Exactly solvable pieces for the spin-3/2 Heisenberg model on a modulated body-centred cubic lattice, J = (1, 2/3, 1/4)

Spins 3/2 sit on an infinite body-centred cubic lattice with a periodic pattern of couplings. Its 3D cell has three sites (A1, A2, B), and B(0,1,0) is B shifted by (0,1,0) cells. Each cell's twelve bonds form three symmetry classes:
class 1, J₁ = 1: A1–B, A1–B(0,1,0), A2–B, A2–B(0,1,0) (making one-dimensional strands)
class 2, J₂ = 2/3: A1–A2(0,0,−1), A1–A2(1,0,−1), A1–A2(0,1,−1), A1–A2(1,1,−1) (making sheets)
class 3, J₃ = 1/4: A1–B(1,0,0), A1–B(1,1,0), A2–B(1,0,0), A2–B(1,1,0) (making one-dimensional strands)
H = Σ J Sᵢ·Sⱼ counts each bond once, with ħ = 1. Bound the ground-state energy per site, e.

Decimal bounds are rounded outwards (lower ones down, upper ones up). Gaps and percentages come from the printed numbers.

Let cₖ be the mean of ⟨S·S⟩ over class k. The classes have 4/3, 4/3 and 4/3 bonds per site, so e = (4/3)c₁ + (8/9)c₂ + (1/3)c₃. An operator inequality on a small piece, averaged over its symmetry copies, constrains c₁, c₂ and c₃ in any state. Minimizing e under such constraints gives a lower bound. A piece's sites are numbered as listed, and a sum of spins shares its letter with its quantum number.

Single bonds allow −15/4 ≤ c₁, c₂, c₃ ≤ 9/4, so e ≥ −115/12, with the optimum c = (−15/4, −15/4, −15/4).

Stars.
(a) On the four-arm star {B, A1, A2, A1(0,−1,0), A2(0,−1,0)}, K = S₂+S₃+S₄+S₅ and T = S₁+K give S₁·K = (1/2)T(T+1) − (1/2)K(K+1) − 15/8, with minimum −21/2 at (K, T) = (6, 9/2) (next −9 at (5, 7/2), then −15/2 at (4, 5/2)). Its four bonds of class 1 give 4c₁ ≥ −21/2, which the last optimum's −15 violates.
(b) On the six-arm star {A1, B, A2(0,0,−1), B(0,1,0), A2(1,0,−1), A2(0,1,−1), A2(1,1,−1)}, K = S₂+…+S₇ and T = S₁+K give S₁·K = (1/2)T(T+1) − (1/2)K(K+1) − 15/8, with minimum −15 at (K, T) = (9, 15/2) (next −27/2 at (8, 13/2), then −12 at (7, 11/2)). Its bonds 1–2, 1–4 (class 1) and 1–3, 1–5, 1–6, 1–7 (class 2) give 2c₁ + 4c₂ ≥ −15, which the last optimum's −45/2 violates.
(c) On the eight-arm star {B, A1, A2, A1(−1,0,0), A1(0,−1,0), A2(−1,0,0), A2(0,−1,0), A1(−1,−1,0), A2(−1,−1,0)}, K = S₂+…+S₉ and T = S₁+K give S₁·K = (1/2)T(T+1) − (1/2)K(K+1) − 15/8, with minimum −39/2 at (K, T) = (12, 21/2) (next −18 at (11, 19/2), then −33/2 at (10, 17/2)). Its bonds 1–2, 1–3, 1–5, 1–7 (class 1) and 1–4, 1–6, 1–8, 1–9 (class 3) give 4c₁ + 4c₃ ≥ −39/2, which the last optimum's −30 violates.
By (a), (b) and (c), e = (5/36)(4c₁) + (2/9)(2c₁ + 4c₂) + (1/12)(4c₁ + 4c₃) ≥ −35/24 − 10/3 − 13/8 = −77/12, now at c = (−21/8, −39/16, −9/4).

Complete multipartite pieces.
(d) On the square {A1, A2, B, B(0,1,0)} (opposite corners first), K = S₁+S₂, L = S₃+S₄ and T = K+L give K·L = (1/2)T(T+1) − (1/2)L(L+1) − (1/2)K(K+1), with minimum −12 at (K, L, T) = (3, 3, 0) (next −11 at (3, 3, 1)). Its four bonds of class 1 give 4c₁ ≥ −12, which the last optimum's −21/2 satisfies.
They gain nothing, as c = (−21/8, −39/16, −9/4) still satisfies all 15 inequalities kept for these pieces. The others aren't listed here.

Trial states give upper bounds.
Put B down and A1 and A2 up, reversing with each step along the third axis. Then 4 of 4, 4 of 4 and 4 of 4 bonds are antiparallel, so c = (−9/4, −9/4, −9/4) and e ≤ −23/4 = −5.75.
On each antiparallel bond of class 1 or 2, with i up and j down, now apply exp(−2iθ SˣᵢSʸⱼ), and write s = sin θ, u = cos θ. These gates commute, and a partner of spin S shortens a site's mean spin by u^(2S). Summing 2S over a site's partners gives m = 18 (A1, A2) and 12 (B). With g = uᵐ⁻¹, a gated bond's ⟨S·S⟩ is multiplied by gᵢgⱼ + s(gᵢ + gⱼ), and any other's by u^(2S) for each partner that its ends don't share:
  c₁ = −(9/4)u²⁸ − (9/4)su¹¹ − (9/4)su¹⁷
  c₂ = −(9/4)u³⁴ − (9/2)su¹⁷
  c₃ = −(9/4)u³⁰
At s = 0.06, c ≈ (−2.4025, −2.3780, −2.1315) and e ≤ −6.0276.

Each row keeps the pieces above it, except in the last column. Gaps run from the exact fractions above to the −6.0276 of the gated state, relative to its magnitude.
pieces added | inequalities kept for these pieces (the strongest for each left side) | e ≥ | gap | e ≥ from these and single bonds
single bonds | 6 | −9.5834 | 59% | −9.5834
stars | 20 | −6.4167 | 6.5% | −6.4167
complete multipartite pieces | 15 | −6.4167 | 6.5% | −7.0834
The last column also rests on:
  4c₁ + 2c₃ ≥ −33/2, from equal weights on the complete bipartite graph of 2 + 3 sites {A1, A2, B, B(1,0,0), B(0,1,0)}
  2c₁ + 4c₂ ≥ −33/2, from equal weights on the complete bipartite graph of 2 + 3 sites {A1, A1(0,1,0), B(0,1,0), A2(0,1,−1), A2(1,1,−1)}
  for complete multipartite pieces, e = (1/18)(4c₁) + (1/6)(4c₁ + 2c₃) + (2/9)(2c₁ + 4c₂) ≥ −2/3 − 11/4 − 11/3 = −85/12
Of the inequalities kept in all rows together, 29 aren't printed above, as no bound in the table needs them.

So −6.4167 ≤ e ≤ −6.0276. The gated state leaves slack 0.8900 in (a), 0.6830 in (b) and 1.3640 in (c). Multiplied by 5/36, 2/9 and 1/12, that is 32%, 39% and 29% of the gap of 0.3891. With e ≤ −6.0276, single bonds and the lettered inequalities force −2.625 ≤ c₁ ≤ −1.924; −2.788 ≤ c₂ ≤ −1.999; −2.951 ≤ c₃ ≤ −1.082.